Bounds on the charge gap of an acyclic C₁₃H₁₅ radical in the extended Hubbard model

The molecule is C₁₃H₁₅, with the SMILES [CH2]C(=C)C(=C)C(=CC=C)C(=C)C=C. Its 13 carbons, numbered in that order, have one π orbital each, and the 12 bonds are 1–2–3, 4–5, 6–7–8–9, 10–11, 12–13, 2–4, 4–6, 6–10 and 10–12. The Hamiltonian is H = −t Σ hᵢⱼ + U Σ nᵢ↑nᵢ↓ + V Σ (nᵢ − 1)(nⱼ − 1), where hᵢⱼ = Σσ (c†ᵢσ cⱼσ + h.c.) hops along a bond. Here t = 1, U = 4 and V = 1 on the bonds, so energies are in units of t.

E(N) is the lowest energy of this finite lattice model with N π electrons and any spin. We bound Δ = E(14) + E(12) − 2E(13), the model's ionization energy less its electron affinity.

Bounds are rounded outwards (lower ones down, upper ones up). Differences and percentages come from the printed numbers.

The Hückel levels are ±2.2677, ±1.7549, ±1.4841, ±1, ±0.6681, ±0.3584 and 0, so 13 free electrons leave an open shell, with one in the orbital at 0. Atom by atom, the frontier orbital is (0.71, 0, −0.71, 0, 0, 0, 0, 0, 0, 0, 0, 0, 0) at 0. The graph is bipartite, so particle–hole symmetry gives E(14) = E(12) + 4.

energy | N = 12 | N = 13 | N = 14 | second difference
free electrons | −15.0664 | −15.0664 | −15.0664 | 0.0000
best determinant found (upper bounds) | −7.800 | −6.821 | −3.800 | 2.042
matrix-product state (upper bounds) | −9.075 | −8.045 | −5.075 | 1.940

To prove Δ > 0, lower bounds on E(12) and E(14) must add up to more than 2×(−8.045) = −16.090. For each N we minimize ⟨H⟩ over moments for which ⟨A†B⟩ is a positive semidefinite matrix and ⟨A†(Σnᵢ − N)⟩ = 0, averaging over the symmetry (1↔3), and verify the dual solution in interval arithmetic. For N = 13 every multiplet has a member with total Sᶻ = ½, so that is fixed too. Rung 0 draws A and B from 1, cᵢσ, nᵢ, nᵢ↑nᵢ↓, cᵢ↑cᵢ↓ and the spins Sᵢ, and each later rung adds a family, all together with adjoints, spin-rotated images and i ↔ j.

rung | added | most moments | seconds | E(12) ≥ | E(13) ≥ | E(14) ≥ | Δ ≥ | Δ ≤
0 | – | 559 | 0.7 | −15.578 | −15.067 | −11.578 | −11.066 | 15.984
1 | nᵢ↓cᵢ↑ on the 13 atoms | 759 | 1.2 | −12.160 | −10.510 | −8.160 | −4.230 | 6.870
2 | c†ᵢσ cⱼσ′ and cᵢσ cⱼσ′ on the 12 bonds | 1748 | 7.7 | −10.323 | −8.758 | −6.323 | −0.556 | 3.366
3 | Sᶻᵢcⱼ↑ + S⁻ᵢcⱼ↓ on the 12 bonds | 2361 | 15 | −9.948 | −8.428 | −5.948 | 0.194 | 2.706
4 | nᵢcⱼ↑ on the 12 bonds | 3323 | 47 | −9.794 | −8.352 | −5.794 | 0.502 | 2.554

Rung 3 is the first to prove Δ > 0. By the last, 13 electrons are favoured over both 12 and 14 for every chemical potential between −8.045 + 9.794 = 1.749 and −5.794 + 8.045 = 2.251. The last brackets on the three energies are 0.719, 0.307 and 0.719 wide, which makes that on Δ 2.052 wide, or 106% of the trial states' |Δ|.

Rung 3 gives these bounds when it is told less about the sector.

rung 3 with | E(12) ≥ | E(13) ≥ | E(14) ≥ | Δ ≥ | Δ ≤
no condition on Sᶻ | −9.948 | −8.448 | −5.948 | 0.194 | 2.746
only ⟨Σnᵢ⟩ = N | −9.949 | −8.448 | −5.949 | 0.192 | 2.746

These are some of the last rung's uncertified moments, with the symmetry-averaged trial states' in brackets.

moment | N = 12 | N = 13 | N = 14
⟨n₁⟩ | 0.918 (0.981) | 1.000 (1.000) | 1.082 (1.019)
⟨n₂⟩ | 0.927 (0.992) | 1.000 (1.000) | 1.073 (1.008)
⟨n₄⟩ | 0.936 (0.932) | 1.000 (1.000) | 1.064 (1.069)
⟨n₅⟩ | 0.907 (0.898) | 1.000 (1.000) | 1.093 (1.102)
⟨n₆⟩ | 0.902 (0.822) | 1.000 (1.000) | 1.098 (1.178)
⟨n₇⟩ | 0.886 (0.834) | 1.000 (1.000) | 1.114 (1.167)
⟨n₈⟩ | 0.941 (0.925) | 1.000 (1.000) | 1.058 (1.075)
Σ⟨nᵢ↑nᵢ↓⟩ | 1.140 (1.256) | 1.446 (1.487) | 2.140 (2.256)

For other values of V rung 3 gives:

V | E(12) | E(13) | E(14) | Δ ≥ | trial Δ | Δ ≤
0 | [−8.572, −7.935] | [−7.153, −6.849] | [−4.572, −3.935] | 0.554 | 1.828 | 2.436
0.5 | [−9.201, −8.448] | [−7.736, −7.401] | [−5.201, −4.448] | 0.400 | 1.906 | 2.576
2 | [−12.293, −10.916] | [−10.641, −9.808] | [−8.293, −6.916] | −0.970 | 1.784 | 3.450
4 | [−27.101, −26.889] | [−24.770, −19.373] | [−23.101, −22.889] | −11.456 | −11.032 | −0.238